Classical Heisenberg spins on the stacked triangular lattice, with J₁, J₂, J₃ and J₃′

The infinite stacked triangular lattice consists of the integer points (x, y, z), with metric R² = x² + xy + y² + 2z². Each site has a classical unit vector S in three dimensions, and H = Σ J Sᵢ·Sⱼ, counting each pair once, with couplings labelled by symmetry class.

class | R² | example | pairs per site
1 | 1 | (0,0,0) to (1,0,0) | 3
2 | 2 | (0,0,0) to (0,0,1) | 1
3 | 3 | (0,0,0) to (1,0,1), Δz = ±1 | 6
3′ | 3 | (0,0,0) to (1,1,0), Δz = 0 | 3

Bound the ground-state energy per site, E₀, for (J₁, J₂, J₃, J₃′) = (6, −2, −1, 5), (3, 2, −1, −2), (1, 1, 1, 1) and (−3, 3, 1, 1).

Decimal bounds are rounded outwards (lower ones down, upper ones up). The field that saturates the spins is rounded up, and gaps come from the printed bounds.

The Luttinger–Tisza method relaxes |S| = 1 on every site to ⟨|S|²⟩ = 1 on average. The energy is then a quadratic form in Fourier modes, so E₀ ≥ min λ(k), where λ is Λ = ½ Σ J e^(ik·r), summed over the separations r. Here k·r = ux + vy + wz.
Λ = J₁(cos u + cos(u−v) + cos v) + J₂ cos w + 2J₃(cos u cos w + cos u cos v cos w + sin u sin v cos w + cos v cos w) + J₃′(cos(2u−v) + cos(u+v) + cos(u−2v))

Symmetric points of the zone give:
k₁ = (0°, 0°, 0°): 3J₁ + J₂ + 6J₃ + 3J₃′
k₂ = (180°, 0°, 0°): J₂ − J₁ − 2J₃ − J₃′
k₃ = (0°, 0°, 180°): 3J₁ − J₂ − 6J₃ + 3J₃′
k₄ = (−120°, 120°, 0°): (2J₂ + 6J₃′ − 3J₁ − 6J₃)/2
k₅ = (180°, 0°, 180°): 2J₃ − J₁ − J₂ − J₃′
k₆ = (−120°, 120°, 180°): (6J₃ + 6J₃′ − 3J₁ − 2J₂)/2

For (6, −2, −1, 5), in terms of each class's mean C = ⟨Sᵢ·Sⱼ⟩, the energy per site is E = 18C₁ − 2C₂ − 6C₃ + 15C₃′ ≥ −41. A squared sum of the spins a, b, c, … of a cluster is never negative, and averaging it over the cluster's symmetry images constrains these means. Brackets give the classes of its pairs. Elaborate squares can do better than simple ones, but are listed only where they match the best bound from λ.
On the 6-site cluster a (0,0,0), b (1,0,0), c (0,1,0), d (1,1,0), e (1,0,1), f (0,1,1) [ab, ac, bc, bd, cd, ef in class 1; be, cf in 2; ae, af, bf, ce, de, df in 3; ad in 3′], ⟨|a + b + c + d − e − f|²⟩ = 6 + 12C₁ − 4C₂ − 12C₃ + 2C₃′, so L₁ = 3 + 6C₁ − 2C₂ − 6C₃ + C₃′ ≥ 0.
On the 5-site cluster a (1,−1,0), b (−1,0,0), c (0,0,0), d (0,1,0), e (0,0,1) [ac, bc, cd in 1; ce in 2; ae, be, de in 3; ab, ad, bd in 3′], L₂ = ⟨|a + b + c + d − e|²⟩ = 5 + 6C₁ − 2C₂ − 6C₃ + 6C₃′ ≥ 0.
On the centred triangle a (1,−1,0), b (−1,0,0), c (0,0,0), d (0,1,0) [ac, bc, cd in 1; ab, ad, bd in 3′], ⟨|a + b + c + d|²⟩ = 4 + 6C₁ + 6C₃′, so L₃ = 2 + 3C₁ + 3C₃′ ≥ 0. So E + 59/5 = (3/5)L₁ + (2/5)L₂ + 4L₃ ≥ 0.
In floating point, λ = 25, −11, 41, 7, −11, 5 at the symmetric points. A numerical search suggests the line k = (q, 0, 0). Along it, with t = cos q, λ = 10t² + 18t − 3, which is least at t = −9/10, where it is −111/10. The least found is −111/10, at k = (154.2°, 0°, 0°). A grid of N steps along each reciprocal period misses at most B(2π/N)²/8, where B sums bounds on Λ's second derivatives in those phases. With B = 100, the grids N = 8, 64, 8192 (refined only where needed, in interval arithmetic) have the least λ = −11, −11.0967, −111/10, and so prove E₀ ≥ −18.8, −11.22, −11.1001, in 0.6 s.
Coplanar spins at azimuth k·r on the site at r, with k = (154.2°, 0°, 0°), all at polar angle 90° (as whenever none is given), have C = (−0.26688, 1, −0.26688, −0.39316) and E ≤ −11.0999. So −11.1001 ≤ E₀ ≤ −11.0999. Relative to the size of the upper bound, the gaps were 269% (bonds), 6.3% (squares) and 0.0018% (Luttinger–Tisza, all from the grid and rounding). The lower bound used only ⟨|S|²⟩ = 1, so it holds for every mode. The uniform mode has eigenvalue 25, so at magnetization M, E ≥ −11.1001 + 36.1001M², and a field h ≥ 72.21, which adds −hM, saturates the spins.

For (3, 2, −1, −2), E = 9C₁ + 2C₂ − 6C₃ − 6C₃′ ≥ −23.
On (0,0,0), (1,0,0), (0,1,0) [all pairs in class 1], ⟨|a + b + c|²⟩ = 3 + 6C₁, so L₄ = 1 + 2C₁ ≥ 0.
On (0,0,0), (0,1,0), (1,0,1) [ab in 1; ac, bc in 3], L₅ = ⟨|a + b − c|²⟩ = 3 + 2C₁ − 4C₃ ≥ 0. So E + 31/2 = 3L₄ + (3/2)L₅ + 2(1 + C₂) + 6(1 − C₃′) ≥ 0.
Here λ = −1, 3, 7, −11/2, −5, −31/2 at the symmetric points. The least found is −31/2, at k₆.
Coplanar spins with k = (120°, −120°, 180°) have C = (−1/2, −1, 1/2, 1) and E = −31/2. So E₀ = −31/2. The gaps were 48% (bonds) and 0 (squares).

For (1, 1, 1, 1), E = 3C₁ + C₂ + 6C₃ + 3C₃′ ≥ −13.
On the sites of L₁, ⟨|a + b + c + d + e + f|²⟩ = 6 + 12C₁ + 4C₂ + 12C₃ + 2C₃′, so L₆ = 3 + 6C₁ + 2C₂ + 6C₃ + C₃′ ≥ 0.
On a (0,0,0), b (1,0,0), c (1,1,0), d (1,0,1), e (0,1,1) [ab, bc, de in 1; bd in 2; ad, ae, be, cd, ce in 3; ac in 3′], L₇ = ⟨|a + b + c + d + e|²⟩ = 5 + 6C₁ + 2C₂ + 10C₃ + 2C₃′ ≥ 0.
On the regular tetrahedron a (1,−1,0), b (−1,0,0), c (0,1,0), d (0,0,1) [ad, bd, cd in 3; ab, ac, bc in 3′], ⟨|a + b + c + d|²⟩ = 4 + 6C₃ + 6C₃′, so L₈ = 2 + 3C₃ + 3C₃′ ≥ 0. So E + 61/18 = (1/3)L₆ + (1/6)L₇ + (7/9)L₈ ≥ 0.
Here λ = 13, −3, −1, −1/2, −1, 7/2 at the symmetric points. The least found is −3, at k₂. With B = 31, the grids N = 8, 64, 8192 each have the least λ = −3, and so prove E₀ ≥ −5.4, −3.038, −3.0001, in 0.2 s.
Coplanar spins with k = (90°, 0°, 180°) have C = (1/3, −1, −1/3, −1/3) and E = −3. So −3.0001 ≤ E₀ ≤ −3. The gaps were 333% (bonds), 13% (squares) and 0.0033% (Luttinger–Tisza, all from the grid and rounding).

For (−3, 3, 1, 1), E = −9C₁ + 3C₂ + 6C₃ + 3C₃′ ≥ −21.
On (0,0,0), (1,0,0), (1,1,0) [ab, bc in 1; ac in 3′], ⟨|2b − a − c|²⟩ = 6 − 8C₁ + 2C₃′, so L₉ = 3 − 4C₁ + C₃′ ≥ 0.
On (0,0,0), (1,1,0), (1,0,1) [ac, bc in 3; ab in 3′], ⟨|a + b + 2c|²⟩ = 6 + 8C₃ + 2C₃′, so L₁₀ = 3 + 4C₃ + C₃′ ≥ 0. So E + 15 = (9/4)L₉ + (3/4)L₁₀ + 3(1 + C₂) + 3(1 + C₃) ≥ 0.
Here λ = 3, 3, −15, 15/2, 1, 15/2 at the symmetric points. The least found is −15, at k₃.
Collinear spins with k = (0°, 0°, 180°) have C = (1, −1, −1, 1) and E = −15. So E₀ = −15. The gaps were 40% (bonds) and 0 (squares).